Choosing N-representability conditions beyond P, Q and G: 7 electrons in 7 orbitals of the radical [CH2]BF with its H4–C–B–F dihedral at 60°

The radical CH₃BF (SMILES [CH2]BF), turned about its C–B bond so that the dihedral H4–C–B–F is 60° (from 0°). Bond lengths in Å: C–B 1.52; C–H4 1.08. We keep 7 electrons in 7 localized ROHF/cc-pVDZ orbitals of the doublet, and freeze the other 16. Filled in the mean field: 1 = σ(C–B), 2 = σ(C–H4), 3 = p(F). Half filled: 4 = p(C). Empty: 5 = p(B), 6 = σ*(C–H4), 7 = σ*(C–B).

H = Σ h_pq E_pq + ½ Σ (pq|rs)(E_pq E_rs − δ_qr E_ps), where E_pq = a_p†a_q + b_p†b_q, and a and b annihilate up and down electrons. Our bounds are for this finite model, defined by these rounded integrals, with h_pq = h_qp, (pq|rs) = (qp|rs) = (rs|pq) and all others zero. Repulsion integrals under 10 were replaced by their mean field. All energies are in millihartree.
h11 = −3238, h22 = −3009, h33 = −2659, h44 = −2635, h55 = −2119, h66 = −2126, h77 = −2167, h12 = −146, h13 = 6, h14 = 33, h16 = −44, h17 = −217, h23 = −12, h25 = 42, h26 = −302, h27 = −54, h34 = 8, h35 = 36, h45 = 70, h46 = −2, h47 = 3, h56 = −67, h57 = 29, h67 = −50
(11|11) = 695, (11|22) = 408, (11|33) = 280, (11|44) = 486, (11|55) = 417, (11|66) = 420, (11|77) = 597, (22|22) = 691, (22|33) = 195, (22|44) = 456, (22|55) = 262, (22|66) = 638, (22|77) = 387, (33|33) = 826, (33|44) = 226, (33|55) = 387, (33|66) = 192, (33|77) = 308, (44|44) = 515, (44|55) = 302, (44|66) = 452, (44|77) = 444, (55|55) = 476, (55|66) = 260, (55|77) = 427, (66|66) = 642, (66|77) = 397, (77|77) = 564
(12|12) = 17, (14|14) = 52, (15|15) = 24, (16|16) = 22, (17|17) = 125, (24|24) = 36, (25|25) = 10, (26|26) = 151, (27|27) = 16, (35|35) = 54, (45|45) = 16, (46|46) = 23, (47|47) = 23, (57|57) = 34, (67|67) = 19
(11|16) = −10, (11|17) = 50, (11|26) = 100, (11|27) = 24, (11|34) = 12, (11|35) = 30, (11|45) = −12, (22|12) = 23, (22|16) = 30, (22|17) = 91, (22|25) = −50, (22|35) = 12, (22|45) = −42, (22|57) = −14, (33|14) = −16, (33|17) = −43, (33|25) = 13, (33|26) = 16, (33|27) = 10, (33|34) = −36, (33|35) = −136, (33|45) = 24, (44|12) = 13, (44|17) = 93, (44|25) = −19, (44|26) = 98, (44|35) = 14, (44|45) = −43, (44|56) = −11, (44|67) = −11, (55|17) = −63, (55|25) = 17, (55|26) = 38, (55|27) = 17, (55|35) = 21, (55|45) = 28, (66|12) = 14, (66|16) = 22, (66|17) = 100, (66|25) = −44, (66|35) = 12, (66|45) = −42, (66|57) = −10, (77|17) = 28, (77|26) = 94, (77|27) = 18, (77|35) = 27, (77|56) = −11
(12|16) = 17, (12|17) = 10, (12|27) = 11, (12|57) = −11, (12|67) = 12, (14|24) = 21, (14|46) = 14, (14|47) = 22, (14|57) = −16, (15|57) = −25, (16|27) = 11, (16|57) = −10, (16|67) = 17, (17|25) = −19, (17|26) = 41, (17|45) = −32, (24|46) = 24, (24|47) = 10, (26|45) = −14, (26|56) = −17, (27|67) = 14, (34|35) = 12

How cheaply can we bound the energy E of the lowest doublet to within 0.3? The variational 2-RDM (two-electron reduced density matrix) lower bound, or bootstrap, is a semidefinite program. Its unknowns are the one- and two-body moments (expectation values), and it minimizes ⟨H⟩ under conditions that the true state meets. The moments that it finds, the minimizer, need not be those of any state. They can be taken real, and averaged over spin rotations. For an open shell, averaging over rotations makes the program smaller but the bound weaker. We start with the sum rules ⟨N⟩ = 7, ⟨E_pq N⟩ = 7⟨E_pq⟩ and ⟨S²⟩ = ¾, and with ⟨O†O⟩ ≥ 0 for every O that removes two electrons (the P condition), adds two (Q) or moves one (G). At each step we try further conditions, going on to larger ones, up to a limit, if none gains much. We shortlist them by their results, and from that list keep the cheapest that meets the target, or else the cheapest that gains at least three quarters as much as the best.

For orbital 1, say, n1 = E11, m1 = 2 − n1, q1 = n1 − 1, S1 is its spin, and z1, s1 and d1 project on zero, single and double occupation. A configuration lists the number of electrons in each orbital. The upper bound comes from a trial state, here the lowest doublet eigenvector, at −12519.826. Its main configurations, with their weights rounded down, are 2221000 98.0%, 2021020 0.72%, 0221002 0.37%, 2121010 0.16%, 2201200 0.12%, 1220101 0.10%. Numbers are computed in floating point unless they are called proved. Proved bounds are rounded outwards. Unproved energies and gains can be off by 1 in their last digit, as we round them so that they add up. Working uses the printed numbers, an expectation value given without working uses the unrounded moments, and a 0 may be a small number rounded.

Step 1. P, Q and G give −12526.487, which leaves a gap of 6.661. We show a few of the moments, rounded, in units of 10⁻⁴. We mostly pick ones that differ a lot from the trial state's, or that a test below depends on.
moment | meaning | trial state | minimizer
d7 | σ*(C–B) doubly occupied | 38 | 56
z1 | σ(C–B) empty | 41 | 59
z2 | σ(C–H4) empty | 75 | 96
m1m3 | holes in σ(C–B) times holes in p(F) | 0 | 92
m3n7 | holes in p(F) times electrons in σ*(C–B) | 0 | 76
S2·S7 | spin correlation of σ(C–H4) and σ*(C–B) | 3 | 10
E62² | a pair from σ(C–H4) to σ*(C–H4) | −1706 | −1863
Against the trial state, the minimizer changes the terms of H that move no electrons by +7.05. Among the others, it saves most on moving a pair from σ(C–H4) to σ*(C–H4) (−2.37), then an electron from σ(C–B) to σ*(C–B) (−1.67), then a pair from σ(C–B) to σ*(C–B) (−1.62).

Erdahl's T1 condition is ⟨O†O + OO†⟩ ≥ 0 for any sum O of products of three annihilators. The three-body terms cancel. T2 is like T1, but for products of a creator followed by two annihilators. The negative eigenvalues of the whole T1 matrix, over spin orbitals, add up to −1094 in those units, with most weight on products of the orbitals 246 (13%), 147 (13%), 357 (10%) and 126 (5%). Those of T2 add up to −4929, led by 6†46 (4%), 4†26 (3%), 1†35 (3%) and 2†24 (3%).

To find the numbered tests, we scan thousands of simple inequalities at the minimizer, and pick a few that it breaks, favouring short ones with a large estimated gain. For contrast, we sometimes add one that it meets.

(1) An odd number of electrons in p(C) leaves a net spin. With Y = q4 and T = 2 S1 + S4 + 2 S7, Y + 2Tz is odd, so its square is at least 1, and averaging over rotations gives 3Y² + 4T² ≥ 3.
⟨Y²⟩ = ⟨1 − s4⟩ = 10000 − 9968 = 32
⟨T²⟩ = ⟨3 s1 + ¾ s4 + 3 s7 + 4 S1·S4 + 8 S1·S7 + 4 S4·S7⟩ = 3(32) + ¾(9968) + 3(34) + 4(−19) + 8(−23) + 4(−8) = 7382
⟨3Y² + 4T² − 3⟩ = 3(32) + 4(7382) − 30000 = −376, which is impossible. The trial state gives 234.

(2) The spin of σ*(C–B) can couple to σ(C–H4) only while that holds one electron, and S2·S7 is −¾ in a singlet and ¼ in a triplet. So S2·S7 ≤ ¼ s2.
⟨¼ s2 − S2·S7⟩ = ¼(13) − 10 = −6.75, which is impossible. The trial state gives 5.9. Mixing in 6.75/12.65 ≈ 53% of the trial state would repair it, so alone it can close at most that much of the gap.

Braces limit O to some orbitals. Three sets in braces give the orbitals for each of O's three factors. Doublet or quartet limits O to that spin. We can ask that a few orbitals have a positive reduced density matrix, with only the electron numbers and spins that the other orbitals can complete. Its higher moments are new unknowns, shared with any other condition on those orbitals.
A condition's cost is its number of Lagrange multipliers: one for an equation or inequality, and r(r + 1)/2 for each spin block with r rows, which makes 3724 for P, Q and G. Its least eigenvalue is that of its matrix at the current minimizer, in the moments' units, with a row for each distinct product of operators. Its gain is the rise in the bound when we add it and solve again. A density matrix has a row for each allowed state. Higher moments are chosen to make the least eigenvalue as large as possible, even where kept conditions share them.
To search for good orbitals for a type of condition, we estimate the gains of many choices, solve with up to three of the most promising, and list the best. Other candidates may just take the orbitals of a numbered test. In all we solve with 16 conditions, and list 8.
condition | cost | least eigenvalue | gain
(2) alone | 1 | – | 0.050
T1 on {2,4,6} | 37 | −34 | 0.458
(2) for every choice of orbitals | 42 | – | 0.155
(1) for every choice of orbitals | 105 | – | 0.128
density matrix of {1,4,7} | 105 | −1.5 | 0.746
quartet T2 on {1,2,6,7} | 300 | −15 | 0.815
density matrices of {1,2,4}, {1,4,7} and {2,4,6} | 315 | −3.6 | 1.351
T1 on {2,4}{1,2,6,7}{2,4,6,7} | 510 | −58 | 2.324
We keep T1 on {2,4}{1,2,6,7}{2,4,6,7}, and the gap falls to 4.337.

Step 2.
moment | meaning | trial state | minimizer
z3 | p(F) empty | 14 | 23
m1m3 | holes in σ(C–B) times holes in p(F) | 0 | 78
n5n6 | electrons in p(B) times electrons in σ*(C–H4) | 3 | 73
S3·S4 | spin correlation of p(F) and p(C) | 0 | 6
E71 | an electron from σ(C–B) to σ*(C–B) | −20 | −18

The negative eigenvalues of T1 add up to −728, led by 357 (11%), 147 (6%), 145 (5%) and 135 (5%). Those of T2 add up to −3385, led by 1†37 (3%), 1†35 (3%), 7†17 (3%) and 4†17 (3%).

T2′ extends T2 by letting each of its two squares add its own single annihilators, on any of the same orbitals, to O.
(3) This tests the amplitude for moving an electron from p(F) to p(C) with the T2′ operators u = a3E34, v = m3a4 and w = m1a3, writing (u,v) for ⟨u†v + vu†⟩.
(u,u) = ⟨m3 − z3 − 2 S3·S4⟩ = 56 − 23 − 2(6) = 21
(v,v) = ⟨m3 + 2 z3⟩ = 56 + 2(23) = 102
(w,w) = ⟨m1 + 2 z1⟩ = 155 + 2(58) = 271
(u,v) = ⟨½ m3 + z3⟩ = ½(56) + 23 = 51
(u,w) = ⟨E43m1⟩ = 52
(v,w) = ⟨½ E43m1⟩ = ½(52) = 26
For O = 6u − 3v − w, (O,O) = 36(21) + 9(102) + 271 − 36(51) − 12(52) + 6(26) = −359, which is impossible. The trial state gives 302.

(4) Let T = S3 + S5, the spin of p(F) and p(B), and R = S − T. They must couple to spin ½, so T·S = ½(S² + T² − R²) is 0 if T² = 0, and otherwise has these ranges: T² = ¾, −¼ to ¾; T² = 2, −½ to 1. So T² − T·S ≥ 0.
⟨T·R⟩ = ⟨S1·S3 + S2·S3 + S3·S4 + S3·S6 + S3·S7 + S1·S5 + S2·S5 + S4·S5 + S5·S6 + S5·S7⟩ = 0 + 3 + 6 + 1 + 1 + 4 + (−2) + 1 + 3 + 1 = 18
With T·S = T² + T·R, ⟨T² − T·S⟩ = ⟨−T·R⟩ = −18, which is impossible. The trial state gives 3.8. So alone it can close at most 18/21.8 ≈ 83% of the gap.

We solve with 27 conditions, and list 12. From a long list like this one we also drop some at random, but never the best of all.
condition | cost | least eigenvalue | gain
(4) alone | 1 | – | 0.153
(3) with any coefficients | 6 | −8.2 | 0.016
(4) for every choice of orbitals | 21 | – | 0.154
quartet T1 on {1,3,4,5,7} | 55 | −6.7 | 0.040
T2′ on {1,3}†{3}{1,4} | 115 | −8.9 | 0.033
density matrices of {1,3,7}, {1,4,7} and {2,4,5} | 315 | −1.7 | 0.710
T2 on {1,7}†{1,4,5}{4,5,7} | 484 | −26 | 0.526
T1 on {3,4}{1,4,7}{2,4,5} | 513 | −15 | 0.340
T1 on {1,2,5,6,7} | 875 | −18 | 1.216
density matrix of {1,2,6,7} | 943 | −0.38 | 1.089
T2 on {1,2,6,7}†{1,4}{4,5,7} | 1200 | −28 | 0.822
quartet T2 on {1,2,4,5,7} | 1275 | −17 | 0.714
We keep T1 on {1,2,5,6,7}, and the gap falls to 3.121.

Step 3.
moment | meaning | trial state | minimizer
m1m3 | holes in σ(C–B) times holes in p(F) | 0 | 73
m1n5 | holes in σ(C–B) times electrons in p(B) | 26 | 103
q4n7 | excess electrons in p(C) times electrons in σ*(C–B) | −11 | 21
E71 | an electron from σ(C–B) to σ*(C–B) | −20 | −15
E71E54 | electrons from σ(C–B) to σ*(C–B) and from p(C) to p(B) | 465 | 589

The negative eigenvalues of T1 add up to −490, led by 357 (12%), 147 (8%), 145 (6%) and 135 (6%). Those of T2 add up to −2472, led by 1†37 (4%), 1†35 (4%), 1†14 (3%) and 4†17 (3%).

(5) This tests the amplitude for moving two electrons from σ(C–B) and p(C) to p(B) and σ*(C–B) with the T2 operators u = E74a4, v = E64a4, w = E14a5 and x = E15a4.
(u,u) = ⟨½ + ½ q4 − ½ s4 − ½ q4n7⟩ = 1
(v,v) = ⟨½ + ½ q4 − ½ s4 − ½ q4n6⟩ = 14
(w,w) = ⟨1 − ½ m1 − q4 − ½ n5 + ½ m1q4 + ½ m1n5 + ½ q4n5 − 2 S1·S4⟩ = 9954
(x,x) = ⟨1 − ½ m1 − q4 − ½ n5 + ½ m1q4 + ½ m1n5 + ½ q4n5 − 2 S1·S5⟩ = 9931
(u,v) = ⟨−½ E76q4⟩ = −7
(u,w) = ⟨−½ E51E74 − ½ E71E54⟩ = −180
(u,x) = ⟨½ E51E74⟩ = −115
(v,w) = ⟨−½ E51E64 − ½ E61E54⟩ = −44
(v,x) = ⟨½ E51E64⟩ = −45
(w,x) = ⟨−½ + ¼ m1 + ½ q4 + ¼ n5 − ¼ m1q4 − ¼ m1n5 − ¼ q4n5 + S1·S4 + S1·S5 − S4·S5⟩ = −4976
For O = 20u + 8v + w + x, (O,O) = 400(1) + 64(14) + 9954 + 9931 + 320(−7) + 40(−180) + 40(−115) + 16(−44) + 16(−45) + 2(−4976) = −4235, which is impossible. The trial state gives 4024.

We solve with 12 conditions, and list 7.
condition | cost | least eigenvalue | gain
T2 on {1,6,7}†{4}{4,5} | 51 | −15 | 0.093
T1 on {1,4,6,7} | 220 | −11 | 0.229
density matrices of {1,3,4}, {1,3,5}, {1,4,7} and {3,4,7} | 420 | −1.5 | 0.643
quartet T1 | 630 | −8.8 | 0.174
density matrix of {1,2,6,7} | 943 | −0.14 | 0.324
density matrix of {1,4,6,7} | 943 | −0.45 | 0.710
T2 on {1,2,6,7}†{1,4}{4,5,7} | 1200 | −25 | 0.597
We keep the density matrices of {1,3,4}, {1,3,5}, {1,4,7} and {3,4,7}, and the gap falls to 2.478.

Step 4.
moment | meaning | trial state | minimizer
m1m2 | holes in σ(C–B) times holes in σ(C–H4) | 16 | 60
m2n5 | holes in σ(C–H4) times electrons in p(B) | 10 | 60
n5n6 | electrons in p(B) times electrons in σ*(C–H4) | 3 | 48
E71 | an electron from σ(C–B) to σ*(C–B) | −20 | −11
E71E54 | electrons from σ(C–B) to σ*(C–B) and from p(C) to p(B) | 465 | 572
Against the trial state, the minimizer changes the terms of H that move no electrons by +4.35. Among the others, it saves most on moving an electron from σ(C–B) to σ*(C–B) (−0.70), then two electrons from σ(C–B) and p(C) to p(B) and σ*(C–B) (−0.68), then two electrons from σ(C–B) and σ(C–H4) to p(B) and σ*(C–B) (−0.50).

The negative eigenvalues of T1 add up to −409, led by 135 (11%), 147 (8%), 246 (6%) and 345 (6%). Those of T2 add up to −1803, led by 5†15 (3%), 5†57 (3%), 4†26 (3%) and 6†46 (3%).

(6) The spin of σ*(C–H4) can't pair fully with p(C) and σ*(C–B) at once. They have spin j ≤ 1, and its product with a spin ½ is at least −(j + 1)/2. So S6·(S4 + S7) ≥ −s6.
⟨s6 + S4·S6 + S6·S7⟩ = 27 + (−12) + (−10) = 5, so it holds. The trial state gives 18.2.

We solve with 21 conditions, and list 10.
condition | cost | least eigenvalue | gain
density matrix of {4,6,7} | 105 | −0.04 | 0.001
quartet T1 on {1,2,3,4,5,7} | 210 | −7.0 | 0.083
density matrices of {2,3,4}, {2,3,5}, {2,4,5} and {2,4,6} | 420 | −0.62 | 0.062
T1 on {1,4,5,6,7} | 875 | −15 | 0.311
density matrix of {1,4,6,7} | 943 | −0.19 | 0.367
T2 on {1,5,7}†{1,4,7}{1,4,5,7} | 1206 | −13 | 0.142
T1 on {4,5}{1,2,4,7}{1,2,5,6,7} | 1264 | −16 | 0.494
T1 on {1,4,5}{1,2,4,7}{4,5,6,7} | 1675 | −16 | 0.533
T1 on {1,2,4,5,6,7} | 2695 | −17 | 0.721
T2′ on {4,5}†{1,2,4,7}{1,4,5,6,7} | 3181 | −13 | 0.246
We keep T1 on {1,2,4,5,6,7}, and the gap falls to 1.757.

Step 5.
moment | meaning | trial state | minimizer
q4 | excess electrons in p(C) | −17 | 9
m1m2 | holes in σ(C–B) times holes in σ(C–H4) | 16 | 53
m2n5 | holes in σ(C–H4) times electrons in p(B) | 10 | 41
E51² | a pair from σ(C–B) to p(B) | −319 | −491
E71E52 | electrons from σ(C–B) to σ*(C–B) and from σ(C–H4) to p(B) | 393 | 512

The negative eigenvalues of T1 add up to −203, led by 135 (18%), 357 (11%), 246 (8%) and 345 (7%). Those of T2 add up to −954, led by 5†15 (5%), 5†57 (4%), 1†35 (3%) and 5†25 (3%).

We solve with 20 conditions, and list 12.
condition | cost | least eigenvalue | gain
density matrix of {2,4,5,6} | 943 | −0.22 | 0.128
quartet T2 on {1,2,4,6,7} | 1275 | −4.3 | 0.105
T1 on {1,4,5}{1,2,4,7}{4,5,6,7} | 1675 | 0 | 0.000
T1 on {1,2,3,4,5,7} | 2695 | −6.8 | 0.116
quartet T2 on {1,2,4,5,6,7} | 4095 | −6.7 | 0.278
all of T1 | 6958 | −9.4 | 0.254
T2′ on {3,4,5,6}†{3,5,6}{1,2,3,4,5} | 7962 | −11 | 0.100
T2′ on {1,2,4,6,7} | 10455 | −11 | 0.421
quartet T2 | 10878 | −9.6 | 0.401
T2 on {2,3,4,5,6}†{1,2,7}{2,3,4,5,6,7} | 15730 | −9.8 | 0.182
T2 on {1,2,4,5,6,7}†{1,2,6,7}{1,2,4,5,7} | 20961 | −9.9 | 0.662
T2′ on {1,2,4,5,6,7} | 30201 | −25 | 1.493
The last addition has cut the gain of T1 on {1,4,5}{1,2,4,7}{4,5,6,7} from 0.533 to 0.000. We keep T2′ on {1,2,4,5,6,7}, and the gap falls to 0.264.

These five additions cost 34701, and meet the target. Leaving out each addition in turn would lose 0.000, 0.000, 0.018, 0.003 and 1.493. So T1 on {1,2,4,5,6,7}, the costliest that the target can spare, could now be dropped, which would save 2695 and leave a gap of 0.267. For comparison, P, Q and G would leave 1.716 with all of T1 at a cost of 6958, or 0.109 with all of T2′ at a cost of 74781.

For the member of the multiplet with Sz = S, which S₊ annihilates, instead of the average over rotations, P, Q and G alone would cost 10675 and leave an energy gap of 2.754.

For the conditions that we kept, the Lagrange multipliers write H as a constant plus terms with nonnegative expectation values (a sum-of-squares certificate, too long to print). Rounding them and the trial state, checking in exact arithmetic and rounding the result outwards proves −12520.090 ≤ E ≤ −12519.825.
Evaluating the certificate in the trial state shows where the remaining gap is, rounded so as to add up: 0.005 in P, 0.009 in Q, 0.055 in G, 0.029 in the density matrices of {1,3,4}, {1,3,5}, {1,4,7} and {3,4,7}, 0.012 in T1 on {1,2,4,5,6,7} and 0.154 in T2′ on {1,2,4,5,6,7}. The other conditions have under 0.001 each.